Two coupled potential curves

(a) A particle on the line with two internal states has H = −d²/dx² + [[V₁, C], [C, V₂]] (ħ²/2m = 1), with V₁ = 4x² + 2x, V₂ = x² − 4x and C = 2. Enclose its lowest energy E₀.
(b) As in (a), with C = 3.
(c) As in (a), with C = 5.

Bounds are rounded outwards (lower ones down, upper ones up). Gaps and percentages come from the rounded numbers as printed.

(a) Each channel obeys −d²/dx² ≥ W′ − W² with a W of its own. So with Uᵢ = Vᵢ + Wᵢ′ − Wᵢ², H ≥ E if U₁ > E and (U₁ − E)(U₂ − E) ≥ C² everywhere.

The uncoupled oscillators' W₁ = 2x + 1/2 and W₂ = x − 2 give the constants 7/4 and −3, so E₀ ≥ −5/8 − √((19/8)² + 4) = −5/8 − √617/8 > −3.730.

Take W₁ = W₂ = 2x/3 − 4/3, and E = −43/12. Then
  U₁ − E = 32x²/9 + 34x/9 + 89/36 = (32/9)(x + 17/32)² + 47/32
  U₂ − E = 5x²/9 − 20x/9 + 89/36
  (U₁ − E)(U₂ − E) − C² = 160x⁴/81 − 470x³/81 + 191x²/108 + 623x/162 + 2737/1296 = (160/81)(x² − 47x/32 − 13/20)² + (65/864)(x + 32/65)² + 2357/1872
so E₀ ≥ −43/12 > −3.584.

Upper bound. Put exp(−a(x − bᵢ)²/2) in channel i, with overlap exp(−a(b₁ − b₂)²/4). For a = 1, b₁ = 1 and b₂ = 2, the channels' energies are 1/2 + 2 + 6 = 17/2 and 1/2 + 1/2 − 4 = −3, and their coupling is 2e^(−1/4). So E₀ ≤ 11/4 − √((23/4)² + 4e^(−1/2)) < −3.207.

So −3.584 ≤ E₀ ≤ −3.207, a gap of 40% of the height above the lower adiabatic curve's minimum (0.949). Numerically (uncertified) E₀ ≈ −3.2209. On the same scale the lower bounds −3.730 and −3.584 miss it by 54% and 38%, and the upper by 1.5%.

(b) The uncoupled oscillators' W₁ = 2x + 1/2 and W₂ = x − 2 give the constants 7/4 and −3, so E₀ ≥ −5/8 − √((19/8)² + 9) = −5/8 − √937/8 > −4.4514.

Take W₁ = W₂ = 2x/3 − 7/6, and E = −19/5. Then
  U₁ − E = 32x²/9 + 32x/9 + 559/180 = (32/9)(x + 1/2)² + 133/60
  U₂ − E = 5x²/9 − 22x/9 + 559/180
  (U₁ − E)(U₂ − E) − C² = 160x⁴/81 − 544x³/81 + 2201x²/540 + 559x/162 + 20881/32400 = (160/81)(x² − 17x/10 − 1/2)² + (37/108)(x + 5/37)² + 2137/14800
so E₀ ≥ −19/5 = −3.8.

Take W₁ = 5x/6 − 5/12 and W₂ = 5x/6 − 3/2, and E = −18/5. Then
  U₁ − E = 119x²/36 + 97x/36 + 3067/720 = (119/36)(x + 97/238)² + 13247/3570
  U₂ − E = 11x²/36 − 3x/2 + 131/60
  (U₁ − E)(U₂ − E) − C² = 1309x⁴/1296 − 5359x³/1296 + 23209x²/5184 − 2189x/4320 + 12977/43200 = (x − 2)²[(1681/31104)(x − 36/41)² + 29735x²/31104] + (1/64)(x + 19/15)² + 2347/21600
so E₀ ≥ −18/5 = −3.6.

For a = 7/8, b₁ = 7/8 and b₂ = 7/4, the channels' energies are 7/16 + 16/7 + 77/16 = 211/28 and 7/16 + 4/7 − 63/16 = −41/14, and their coupling is 3e^(−343/2048). So E₀ ≤ 129/56 − √((293/56)² + 9e^(−343/1024)) < −3.5113.

So −3.6000 ≤ E₀ ≤ −3.5113, a gap of 10% of the height above the lower adiabatic curve's minimum (0.876). Numerically (uncertified) E₀ ≈ −3.51518. On the same scale the lower bounds −4.4514, −3.8000 and −3.6000 miss it by 107%, 33% and 9.7%, and the upper by 0.44%.

(c) The uncoupled oscillators' W₁ = 2x + 1/2 and W₂ = x − 2 give the constants 7/4 and −3, so E₀ ≥ −5/8 − √((19/8)² + 25) = −5/8 − √1961/8 > −6.161.

Take W₁ = W₂ = x/2 − 1/2, and E = −29/6. Then
  U₁ − E = 15x²/4 + 5x/2 + 61/12 = (15/4)(x + 1/3)² + 14/3
  U₂ − E = 3x²/4 − 7x/2 + 61/12
  (U₁ − E)(U₂ − E) − C² = 45x⁴/16 − 45x³/4 + 113x²/8 − 61x/12 + 121/144 = (45/16)(x² − 2x + 1/3)² + (x − 2/3)² + 1/12
so E₀ ≥ −29/6 > −4.834.

Take W₁ = 5x/4 − 1/2 and W₂ = 3x/4 − 1, and E = −75/16. Then
  U₁ − E = 39x²/16 + 13x/4 + 91/16 = (39/16)(x + 2/3)² + 221/48
  U₂ − E = 7x²/16 − 5x/2 + 71/16
  (U₁ − E)(U₂ − E) − C² = 273x⁴/256 − 299x³/64 + 663x²/128 + 13x/64 + 61/256 = (273/256)x²(x − 46/21)² + (169/2688)(x + 21/13)² + 19/256
so E₀ ≥ −75/16 > −4.688.

For a = 4/5, b₁ = 3/5 and b₂ = 7/5, the channels' energies are 2/5 + 5/2 + 66/25 = 277/50 and 2/5 + 5/8 − 91/25 = −523/200, and their coupling is 5e^(−16/125). So E₀ ≤ 117/80 − √((1631/400)² + 25e^(−32/125)) < −4.535.

So −4.688 ≤ E₀ ≤ −4.535, a gap of 23% of the height above the lower adiabatic curve's minimum (0.666). Numerically (uncertified) E₀ ≈ −4.5624. On the same scale the lower bounds −6.161, −4.834 and −4.688 miss it by 240%, 41% and 19%, and the upper by 4.1%.